Two electrons and a fixed charge of 1.5, lowest ³S state: a lower bound from the local energy, built term by term

Electrons 1 and 2 move around a fixed nucleus of charge 1.5. Their distances from it are a and b, and from each other u, and ∇ acts on the coordinates of both. E is the lowest level with orbital angular momentum 0 whose spatial wave function is antisymmetric in 1 and 2. In atomic units
  H = −∇²/2 + V, with V = −3/(2a) − 3/(2b) + 1/u.
A large variational calculation gives E ≈ −1.17763 (computed), and the continuum for this symmetry starts at −1.125. The task is to prove a lower bound without a basis set.

Use Hylleraas's coordinates s = a + b, t = a − b and u. Let p = ab, and let c = (a² + b² − u²)/(2ab) be the cosine of the angle at the nucleus. So V = 1/u − 3s/(2p), and the configurations are |t| ≤ u ≤ s. The lowest state is unique and has no nodes beyond those that its symmetry forces, so it is χ times a function of s, t and u that is even in t, where χ = st. As ∇²χ = 0, ∇²(χf) = χΔf, where Δf = ∇²f + 2∇χ·∇f/χ. Then
  |∇s|² = 2, |∇t|² = 2, |∇u|² = 2, ∇s·∇t = 0, ∇s·∇u = s(1 − c)/u, ∇t·∇u = t(1 + c)/u, Δs = 4/s + 2s/p, Δt = 4/t − 2t/p, Δu = 8/u.

The local energy of φ = χ exp(−S) is
  W = Hφ/φ = V + ΔS/2 − |∇S|²/2.
For any state ψ of this form, integration by parts gives ⟨ψ|H − W|ψ⟩ = ∫|∇ψ − ψ∇φ/φ|²/2 ≥ 0, so E ≥ inf W (Barta's inequality). Here S must be finite inside the region. It may have cusps, but no kink across a surface, which would add a delta function to W. W is concave in the coefficients of S, so optimizing them is a convex problem with one constraint for each configuration, and only a few constraints are active. Adding a multiple of f to S changes W at the rate Δf/2 − ∇S·∇f. It can raise the best bound by at most its coefficient times the sum of these rates, weighted by the active constraints' Lagrange multipliers. Limits are for ε → 0⁺. Where W diverges, the constraint is that its leading coefficient is not negative, and the rates are those of that coefficient. The rates use the printed coefficients. Multipliers and optimized values are only computed. The multipliers add up to 1, apart from those where W diverges, and negligible ones are left out. “Proved” means that W ≥ the bound, with its denominators cleared, was verified rigorously for all configurations by Bernstein subdivision. Proved bounds are rounded down, and the gaps and their percentages come from the bounds and E as printed.

Start with S = αs + βu, for which
  W = 2α/s + (4β + 1)/u − α² − β² − αβs(1 − c)/u + (2α − 3)s/(2p).
With β = 0 and α = 1.5, E ≥ −2.25 is proved, which leaves a gap of 1.1 to the computed E.
At the optimum, the active constraints are:
  (1) s = 2/ε, t = 1/ε, u = 1/ε (both far away, in line on the same side of the nucleus): W → −α² − β², multiplier 1
  (2) s = 5 + ε, t = 5, u = 5 (electron 2 at the nucleus, in line on the same side of the nucleus): εW → 2α − 3, multiplier 1.5

Each new term comes from a scan of simple ones, with constants sized from the variational wave function. Every candidate in turn is added, with all the coefficients roughly optimized, and one is picked by how much of the gap it closes, with a penalty for a long Δf. The other candidates shown are sampled afterwards, favouring those that gain, but leaving out any that beat it or nearly tie. Pairs of the candidates shown are tried too, though some may be skipped. A pair is kept only if it looks clearly better than those tried that include the term picked and have no tiny coefficient. The search also tries dropping a term that it added earlier, or changing any constant in it. These tries are reported only when they are adopted.

Round 1. About 90 candidates are tried for a term γf, including these:
  f = su, Δf = 2s(5 − c)/u + 4u/s + 2su/p. It makes ε²W → −γ² at s = 1/ε + 5, t = 0, u = 5, so γ = 0.
  f = t²/s, Δf = 12/s − 6t²/(sp).
  f = t⁴/s³, Δf = 40t²/s³ + 12t⁴/s⁵ − 14t⁴/(s³p).
  f = t²u/(3 + s)², Δf = 4t²(3 + c)/(u(3 + s)²) + 12u/(3 + s)² − 4t²u/(p(3 + s)²) + 4st²(c − 1)/(u(3 + s)³) − 8t²u/(s(3 + s)³) − 4st²u/(p(3 + s)³) + 12t²u/(3 + s)⁴.
  f = t²u/s², Δf = 8t²(1 + c)/(s²u) + 12u/s² + 4t²u/s⁴ − 8t²u/(s²p).
  f = t²/(200 + u²), Δf = 12/(200 + u²) − 4t²/(p(200 + u²)) − 4t²(7 + 2c)/(200 + u²)² + 16t²u²/(200 + u²)³.
  f = ln(10 + a) + ln(10 + b), Δf = 2/(a(10 + a)) + 2/(s(10 + a)) + 2/(t(10 + a)) − 1/(10 + a)² + 2/(b(10 + b)) + 2/(s(10 + b)) − 2/(t(10 + b)) − 1/(10 + b)².
With all the coefficients optimized again:
  f | rates at (1), (2) | weighted sum | best γ | bound
  t²/s | 0.75, −6 | −8.3 | −0.17 | −1.47
  t⁴/s³ | 0.56, −14 | −20 | −0.053 | −1.76
  t²u/(3 + s)² | 0.75, −2.5 | −3 | no gain (meaning under about 1% of what is left to gain)
  t²u/s² | 0.75, −8 | −11 | −0.11 | −1.73
  t²/(200 + u²) | 0, −0.089 | −0.13 | no gain
  ln(10 + a) + ln(10 + b) | 0, 0.2 | 0.3 | 20 | −1.32
Keep ln(10 + a) + ln(10 + b), so that S = αs + βu + γ(ln(10 + a) + ln(10 + b)).
With γ = 20, β = −0.008 and α = −0.4, E ≥ −1.328 is proved, which leaves a gap of 0.15.
At the optimum, the active constraints are:
  (1) s = 7.08, t = 5.85, u = 7.08 (in line on opposite sides of the nucleus): multiplier 0.46
  (2) s = 8.1, t = 7, u = 7 (in line on the same side of the nucleus): multiplier 0.43
  (3) s = 1/ε + 1.03, t = 1/ε, u = 1/ε (electron 1 far away, in line on the same side of the nucleus): multiplier 0.11
Constraint (3) lies on s = 1/ε + ℓ, t = 1/ε, u = 1/ε for some ℓ, where
  W → (2α − 3)/ℓ + 2γ/(ℓ(10 + 0.5ℓ)) − γ/(2(10 + 0.5ℓ)²) − (α + 0.5γ/(10 + 0.5ℓ))² − (β − 0.5γ/(10 + 0.5ℓ))².

Round 2. About 90 candidates are tried for a term δf, including these:
  f = ln(30 + s²), Δf = 12/(30 + s²) + 4s²/(p(30 + s²)) − 8s²/(30 + s²)².
  f = t²/s.
  f = t²/(s + u), Δf = 12/(s + u) − 4t²/(p(s + u)) − 4t²/(s(s + u)²) − 4t²(3 + c)/(u(s + u)²) − 2st²/(p(s + u)²) + 4st²(1 − c)/(u(s + u)³) + 8t²/(s + u)³.
  f = u²/(10 + s)³, Δf = 20/(10 + s)³ − 12s(1 − c)/(10 + s)⁴ − 12u²/(s(10 + s)⁴) − 6su²/(p(10 + s)⁴) + 24u²/(10 + s)⁵.
  f = u²/(3 + u), Δf = 20/(3 + u) − 16u/(3 + u)² + 4u²/(3 + u)³.
  f = t²/(3 + u), Δf = 12/(3 + u) − 4t²/(p(3 + u)) − 4t²(3 + c)/(u(3 + u)²) + 4t²/(3 + u)³.
  f = ln(50 + s² + t²), Δf = 16(125 + 2s² + 2t²)/(50 + s² + t²)².
With all the coefficients optimized again:
  f | rates at (1), (2), (3) | weighted sum | best δ | bound
  ln(30 + s²) | −0.045, −0.014, 0 | −0.027 | −1.1 | −1.311
  t²/s | −0.13, −0.63, −0.89 | −0.43 | −0.20 | −1.287
  t²/(s + u) | 0.19, −0.80, −0.71 | −0.33 | −0.39 | −1.253
  u²/(10 + s)³ | −0.0047, 0.0039, 0 | −0.00049 | no gain
  u²/(3 + u) | −1.5, 1.2, 1.9 | 0.035 | 0.088 | −1.320
  t²/(3 + u) | 0.31, −1.5, −2.0 | −0.72 | −0.069 | −1.295
  ln(50 + s² + t²) | −0.052, −0.050, 0 | −0.045 | −2.4 | −1.270
Keep t²/(s + u), so that S = αs + βu + γ(ln(10 + a) + ln(10 + b)) + δt²/(s + u).
With δ = −0.39, γ = 6, β = −0.1 and α = 0.5, E ≥ −1.257 is proved, which leaves a gap of 0.079.
At the optimum, the active constraints are:
  (1) s = 8.4, t = 7.1, u = 7.7 (83° apart as seen from the nucleus): multiplier 0.928
  (2) s = 5.4, t = 4.5, u = 5.4 (in line on opposite sides of the nucleus): multiplier 0.07
  (3) s = 0.2, t = 0, u = 0.2 (in line on opposite sides of the nucleus): multiplier 0.002

Round 3. About 90 candidates are tried for a term ηf, including these:
  f = ln(3 + s − u), Δf = 4/(s(3 + s − u)) − 8/(u(3 + s − u)) + 2s/(p(3 + s − u)) − 4/(3 + s − u)² + 2s(1 − c)/(u(3 + s − u)²).
  f = u/(3 + s)², Δf = 8/(u(3 + s)²) − 4s(1 − c)/(u(3 + s)³) − 8u/(s(3 + s)³) − 4su/(p(3 + s)³) + 12u/(3 + s)⁴.
  f = u²/(200 + s²), Δf = 20/(200 + s²) − 8s²(1 − c)/(200 + s²)² − 12u²/(200 + s²)² − 4s²u²/(p(200 + s²)²) + 16s²u²/(200 + s²)³.
  f = t⁴/s³.
With all the coefficients optimized again:
  f | rates at (1), (2), (3) | weighted sum | best η | bound
  ln(3 + s − u) | −0.12, 0.68, 3.3 | −0.057 | no gain
  u/(3 + s)² | 0.0031, −0.032, 1.3 | 0.0032 | no gain
  u²/(200 + s²) | 0.0087, −0.062, 0.046 | 0.0038 | 0.50 | −1.252
  t⁴/s³ | 1.5, −0.21, 0 | 1.4 | 0.023 | −1.230
Keep t⁴/s³, so that S = αs + βu + γ(ln(10 + a) + ln(10 + b)) + δt²/(s + u) + ηt⁴/s³.
With η = 0.024, δ = −0.42, γ = 8, β = −0.107 and α = 0.37, E ≥ −1.233 is proved, which leaves a gap of 0.055.

So far, S = 0.37s − 0.107u + 8(ln(10 + a) + ln(10 + b)) − 0.42t²/(s + u) + 0.024t⁴/s³
gives E ≥ −1.233. The gap is 5.2% of the first one, and 110% of the binding energy. Optimized, all the terms give −1.230, and leaving out one that was added earlier would give:
  without ln(10 + a) + ln(10 + b): −1.45
  without t²/(s + u): −1.321

The search went further. Those steps are left out, as each gained little or was not proved, but they did lead to a better bound. The best one proved is E ≥ −1.214, which leaves a gap of 0.036, and comes from
  S = 0.503s − 0.072u + 6.7(ln(10 + a) + ln(10 + b)) − 0.29t²/(s + u) + 0.03t⁴/s³ − 0.07t²/s − 0.3 ln(30 + s²) − 0.09st²/(50 + s² + t²).